Testing a 2-RDM bound against second-order perturbation theory: 6 electrons in 5 orbitals of thioformamide with its H4–N–C–S dihedral at 0°

Thioformamide (CH₃NS, SMILES NC=S), with its H4–N–C–S dihedral at 0°. Bond lengths in Å: N–C 1.34; C–S 1.63. We keep 6 electrons in 5 localized RHF/def2-SVP orbitals, and freeze the other 26. Filled in the mean field: 1 = σ(N–C), 2 = π(C–S), 3 = p(S). Empty: 4 = π*(N–C–S), 5 = σ*(N–C).

H = Σ h_pq E_pq + ½ Σ (pq|rs)(E_pq E_rs − δ_qr E_ps), where E_pq = a_p†a_q + b_p†b_q, and a and b annihilate up and down electrons. Our bounds are for this finite model, defined by these rounded integrals, with h_pq = h_qp, (pq|rs) = (qp|rs) = (rs|pq) and all others zero. All energies are in millihartree.
h11 = −2896, h22 = −2119, h33 = −2023, h44 = −1972, h55 = −1651, h13 = −45, h15 = 83, h24 = 70, h35 = 35
(11|11) = 815, (11|22) = 294, (11|33) = 244, (11|44) = 461, (11|55) = 714, (22|22) = 416, (22|33) = 382, (22|44) = 365, (22|55) = 311, (33|33) = 460, (33|44) = 306, (33|55) = 258, (44|44) = 466, (44|55) = 479, (55|55) = 690
(12|12) = 5, (13|13) = 3, (14|14) = 19, (15|15) = 163, (23|23) = 20, (24|24) = 89, (25|25) = 7, (34|34) = 7, (35|35) = 9, (45|45) = 34
(11|13) = −18, (11|15) = 51, (11|24) = −107, (11|35) = −43, (22|13) = 7, (22|15) = −43, (22|24) = 28, (22|35) = 7, (33|13) = 7, (33|15) = −26, (33|24) = 59, (33|35) = 24, (44|13) = 2, (44|15) = −54, (44|24) = −76, (44|35) = −17, (55|13) = −12, (55|15) = 19, (55|24) = −110, (55|35) = −41
(12|14) = −8, (12|23) = 1, (12|25) = −5, (12|34) = −1, (12|45) = 11, (13|15) = −15, (13|35) = 1, (14|23) = −1, (14|25) = 9, (14|45) = −16, (15|24) = 25, (15|35) = −6, (23|25) = 1, (23|34) = 10, (23|45) = 4, (24|35) = 21, (25|34) = 2, (25|45) = −14, (34|45) = −1

To see why a bound on the energy E of the lowest singlet is loose, we weaken the correlation. Let F = Σ ε_p n_p, where ε is the diagonal of the Fock matrix, and replace H by F + λ(H − F). Does the bound get the energy right to second order in λ, and which conditions make it do so? The variational 2-RDM (two-electron reduced density matrix) lower bound, or bootstrap, is a semidefinite program. Its unknowns are the one- and two-body moments (expectation values), and it minimizes ⟨H⟩ under conditions that the true state meets. The moments that it finds, the minimizer, need not be those of any state. They can be taken real, and averaged over spin rotations and the changes of orbitals' signs that leave H unchanged. We start with the sum rules ⟨N⟩ = 6, ⟨E_pq N⟩ = 6⟨E_pq⟩ and ⟨S²⟩ = 0, and with ⟨O†O⟩ ≥ 0 for every O that removes two electrons (the P condition), adds two (Q) or moves one (G). At each step we try further conditions, shortlist them by their results, and from that list keep the cheapest that gains at least half as much as the best, as λ → 0 when we aim at weak coupling and otherwise at λ = 1. But if we aim at weak coupling and some get the second order right, we keep the cheapest of those.

For orbital 1, say, α1 = a1†a1, β1 = b1†b1, α1′ = 1 − α1, n1 = E11, m1 = 2 − n1, S1 is its spin, and z1, s1 and d1 project on zero, single and double occupation. A configuration lists the number of electrons in each orbital. The upper bound comes from a trial state, here the lowest singlet eigenvector, at −8785.943. Its main configurations, with their weights rounded down, are 22200 97.4%, 20220 1.7%, 02202 0.41%, 21210 0.27%, 21111 0.07%, 11211 0.05%. Numbers are computed in floating point unless they are called proved. Proved bounds are rounded outwards. Unproved energies and gains can be off by 1 in their last digit, as we round them so that they add up. Working uses the printed numbers, an expectation value given without working uses the unrounded moments, and a 0 may be a small number rounded.

The ε_p = h_pp + Σ_i [2(pp|ii) − (pi|pi)], summed over filled i, are −1013, −376, −334, 177 and 736. The mean-field determinant has ⟨H⟩ = −8761.
Second-order perturbation theory lowers the energy by λ² times the sum over excitations of a squared matrix element divided by the rise in F. That is 163²/3498 ≈ 7.60 for 11→55, 89²/1106 ≈ 7.16 for 22→44, 4(21² − 21·2 + 2²)/1623 ≈ 0.99 for 23→45, 4(9² − 9·25 + 25²)/2302 ≈ 0.84 for 12→45, 19²/2380 ≈ 0.15 for 11→44 and 0.14 for the rest, which add up to 16.88.

At λ = 1, ½ and ¼, the lowest singlet's energy less the determinant's, divided by λ², is −24.943, −19.887 and −18.216. The gaps that P, Q and G leave, divided by λ², are 0.859, 0.552 and 0.478. Their limit as λ → 0 comes from another semidefinite program, for the first- and second-order changes in the moments, and is 0.440. It isn't zero, so P, Q and G get even the second-order energy wrong.

Step 1. We aim at weak coupling, and look at λ = ¼, with the lowest eigenvector there as the trial state. We show a few of the moments, rounded, in units of 10⁻⁷. We mostly pick ones that differ a lot from the trial state's, or that a test below depends on.
moment | meaning | trial state | minimizer
z1 | σ(N–C) empty | 1618 | 1724
m1m2 | holes in σ(N–C) times holes in π(C–S) | 251 | 1187
m1n4 | holes in σ(N–C) times electrons in π*(N–C–S) | 421 | 1328
S1·S5 | spin correlation of σ(N–C) and σ*(N–C) | −147 | −125
E51² | a pair from σ(N–C) to σ*(N–C) | −251046 | −256359
E21E54 | electrons from σ(N–C) to π(C–S) and from π*(N–C–S) to σ*(N–C) | −2720 | −4070
E41E52 | electrons from σ(N–C) to π*(N–C–S) and from π(C–S) to σ*(N–C) | 11463 | −22381
Against the trial state, the minimizer changes the terms of H that move no electrons by +0.030. Among the others, it saves most on moving a pair from σ(N–C) to σ*(N–C) (−0.022), then two electrons from σ(N–C) and π(C–S) to π*(N–C–S) and σ*(N–C) (−0.018), then a pair from π(C–S) to π*(N–C–S) (−0.015).
With K = n4 + n5 electrons excited, ⟨K(K − 1)⟩/⟨K⟩ would be 1 for double excitations alone. It is 1.00 in the trial state and 1.15 in the minimizer, whose excitations come in larger bunches.

To leading order, a double excitation's probability is the square of its amplitude, the moment that moves two electrons from given filled to given empty spin orbitals. So the sum of those squares, divided by half the number of excited electrons, should be at most 1 to that order. It is 0.997 in the trial state and 1.027 in the minimizer, which gets more amplitude than it pays for in excited electrons.

To find the numbered tests, we scan thousands of simple inequalities at the minimizer, and pick a few that it breaks, favouring short ones with a large estimated gain.

Erdahl's T2 condition is ⟨O†O + OO†⟩ ≥ 0 for any sum O of products of a creator followed by two annihilators. The three-body terms cancel.
(1) This tests the amplitude for moving two electrons from σ(N–C) and π*(N–C–S) to π(C–S) and σ*(N–C) with the T2 operators u = b1†a1a5, v = b1†a2a4 and w = b2†a1a4, writing (u,v) for ⟨u†v + vu†⟩.
(u,u) = ⟨α1β1′α5 + α1′β1α5′⟩ = ⟨α1′ − α1′β1′ − α1′α5 + β1′α5⟩ = 1788 − 1724 − 1782 + 1699 = −19, which is already impossible
(v,v) = ⟨β1′α2α4 + β1α2′α4′⟩ = ⟨α2′ − β1′α2′ + β1′α4 − α2′α4⟩ = 5338 − 319 + 361 − 5338 = 42
(w,w) = ⟨α1β2′α4 + α1′β2α4′⟩ = ⟨α1′ − α1′β2′ − α1′α4 + β2′α4⟩ = 1788 − 319 − 303 + 5081 = 6247
(u,v) = ⟨a1†a5†a4a2⟩ = 1
(u,w) = ⟨−a5†b2†b1a4⟩ = 815
(v,w) = ⟨−a2†b2†b1a1⟩ = −889
For O = 7u − 4v − w, (O,O) = 49(−19) + 16(42) + 6247 − 56(1) − 14(815) + 8(−889) = −12590, which is impossible. The trial state gives 628.

(2) The spin of σ*(N–C) can couple to σ(N–C) only while that holds one electron, and S1·S5 is −¾ in a singlet and ¼ in a triplet. So S1·S5 ≥ −¾ s1.
⟨¾ s1 + S1·S5⟩ = ¾(127) + (−125) = −29.75, which is impossible. The trial state gives 45.

T1 is like T2, but for products of three annihilators. T2′ extends T2 by letting each of its two squares add its own single annihilators, on any of the same orbitals, to O. Braces limit O to some orbitals. Three sets in braces give the orbitals for each of O's three factors. Doublet or quartet limits O to that spin. We can ask that a few orbitals have a positive reduced density matrix, with only the electron numbers and spins that the other orbitals can complete. Its higher moments are new unknowns, shared with any other condition on those orbitals.
A condition's cost is its number of Lagrange multipliers: one for an equation or inequality, and r(r + 1)/2 for each spin block with r rows, which makes 1000 for P, Q and G.
Several candidates are chosen in advance, with each factor on all the filled or all the empty orbitals. They include two blocks of T2′ that we already expect, together, to get the second order right. To search for good orbitals for another condition, we estimate the gains of many choices at the λ that we look at, solve with up to three of the most promising, and list the best at that λ. Other candidates may just take the orbitals of a numbered test. In all we solve with 19 conditions, and list 13.
condition | cost | gap/λ² at 1 | at ½ | at ¼ | as λ → 0
density matrix of {1,5} | 15 | 0.843 | 0.548 | 0.471 | 0.424
T1 on {1,2,3}{4,5}{4,5} | 84 | 0.577 | 0.355 | 0.311 | 0.299
T2 on {1,2,3}†{4,5}{4,5} | 84 | 0.859 | 0.552 | 0.478 | 0.440
(1) for every choice of orbitals | 120 | 0.433 | 0.153 | 0.122 | 0.122
T2′ on {1,2,3}†{4,5}{4,5} | 259 | 0.347 | 0.148 | 0.103 | 0.076
quartet T2 on {1,2,4,5} | 300 | 0.239 | 0.077 | 0.055 | 0.055
T2′ on {4,5}†{1,2,3}{1,2,3} | 427 | 0.681 | 0.341 | 0.229 | 0.161
T2′ on {1,3,5} | 606 | 0.754 | 0.457 | 0.378 | 0.331
T2′ on {1,2}†{4,5}{1,2,3} | 673 | 0.265 | 0.091 | 0.065 | 0.058
T2 on {1,2,4}†{1,2}{1,4,5} | 681 | 0.305 | 0.116 | 0.080 | 0.074
T2′ on {1,2,3}†{4,5}{4,5} plus T2′ on {4,5}†{1,2,3}{1,2,3} | 686 | 0.295 | 0.094 | 0.042 | 0.000
doublet T1 | 820 | 0.045 | 0.011 | 0.004 | 0.004
T2 on {1,2,3}†{1,2,3}{4,5} | 837 | 0.283 | 0.066 | 0.033 | 0.025
The cheapest that gets the second order right, to these digits, is T2′ on {1,2,3}†{4,5}{4,5} plus T2′ on {4,5}†{1,2,3}{1,2,3}. We keep T2′ on {1,2,3}†{4,5}{4,5} plus T2′ on {4,5}†{1,2,3}{1,2,3}.

Step 2. We aim at full strength, and look at λ = 1. The unit is now 10⁻⁵.
moment | meaning | trial state | minimizer
z2 | π(C–S) empty | 1735 | 1753
m1m2 | holes in σ(N–C) times holes in π(C–S) | 93 | 703
m1n4 | holes in σ(N–C) times electrons in π*(N–C–S) | 122 | 739
m2n4 | holes in π(C–S) times electrons in π*(N–C–S) | 7346 | 7513
E41E52 | electrons from σ(N–C) to π*(N–C–S) and from π(C–S) to σ*(N–C) | −749 | −1599
Against the trial state, the minimizer changes the terms of H that move no electrons by +0.507. Among the others, it saves most on moving two electrons from σ(N–C) and π(C–S) to π*(N–C–S) and σ*(N–C) (−0.300), then a pair from π(C–S) to π*(N–C–S) (−0.107).
⟨K(K − 1)⟩/⟨K⟩ is 1.22, against 0.96 in the trial state.

(3) X = n4 − m2, the electrons in π(C–S) and π*(N–C–S) less 2, takes integer values, so X² ≥ X.
⟨X⟩ = ⟨n4 − m2⟩ = 3994 − 3939 = 55
⟨X²⟩ = ⟨m2 + n4 + 2 z2 + 2 d4 − 2 m2n4⟩ = 3939 + 3994 + 2(1753) + 2(1807) − 2(7513) = 27
⟨½X(X − 1)⟩ = ½(27) − ½(55) = −14, which is impossible. The trial state gives 12.6.

(4) This tests the amplitude for moving two electrons from σ(N–C) and π*(N–C–S) to π(C–S) and σ*(N–C) with the T2 operators u = b1†a2a4, v = b1†a1a5 and w = b2†a1a4.
(u,u) = ⟨β1′α2α4 + β1α2′α4′⟩ = ⟨α2′ − β1′α2′ + β1′α4 − α2′α4⟩ = 1970 − 192 + 187 − 1970 = −5, which is already impossible
(v,v) = ⟨α1β1′α5 + α1′β1α5′⟩ = ⟨α1′ − α1′β1′ − α1′α5 + β1′α5⟩ = 481 − 439 − 467 + 460 = 35
(w,w) = ⟨α1β2′α4 + α1′β2α4′⟩ = ⟨α1′ − α1′β2′ − α1′α4 + β2′α4⟩ = 481 − 192 − 182 + 1787 = 1894
(u,v) = ⟨a1†a5†a4a2⟩ = 0
(u,w) = ⟨−a2†b2†b1a1⟩ = −158
(v,w) = ⟨−a5†b2†b1a4⟩ = 247
For O = 7u − 5v + w, (O,O) = 49(−5) + 25(35) + 1894 − 70(0) + 14(−158) − 10(247) = −2158, which is impossible. The trial state gives 178.

We solve with 9 conditions, and list 7.
condition | cost | gap/λ² at 1 | at ½ | at ¼ | as λ → 0
(4) alone | 1 | 0.267 | 0.086 | 0.037 | 0.000
density matrix of {2,4} | 15 | 0.292 | 0.094 | 0.042 | 0.000
T1 on {1,2,3}{1,2,3}{4,5} | 192 | 0.201 | 0.042 | 0.017 | 0.000
T2 on {4,5}†{1,2,3}{4,5} | 378 | 0.261 | 0.079 | 0.034 | 0.000
all of T1 | 875 | 0.045 | 0.011 | 0.003 | 0.000
T2′ on {1,4,5}†{1,4}{1,2,4,5} | 1110 | 0.202 | 0.068 | 0.031 | 0.000
T2 on {1,3,4,5}†{4,5}{1,2,4} | 1200 | 0.194 | 0.065 | 0.030 | 0.000
We keep all of T1.

At λ = 1 the gap is now 0.045, and the error in the second-order energy has gone from 0.440 to 0.000. Leaving out each addition in turn would lose 0.000 and 0.250 at λ = 1. For comparison, P, Q and G would leave 0.001 with all of T2′ at a cost of 10455.

For the conditions that we kept, the Lagrange multipliers write H as a constant plus terms with nonnegative expectation values (a sum-of-squares certificate, too long to print). Rounding them and the trial state, checking in exact arithmetic and rounding the result outwards proves −8785.988 ≤ E ≤ −8785.942.
Evaluating the certificate in the trial state shows where the remaining gap is, rounded so as to add up: 0.003 in P, 0.006 in Q, 0.022 in G and 0.014 in all of T1. The other condition has under 0.001.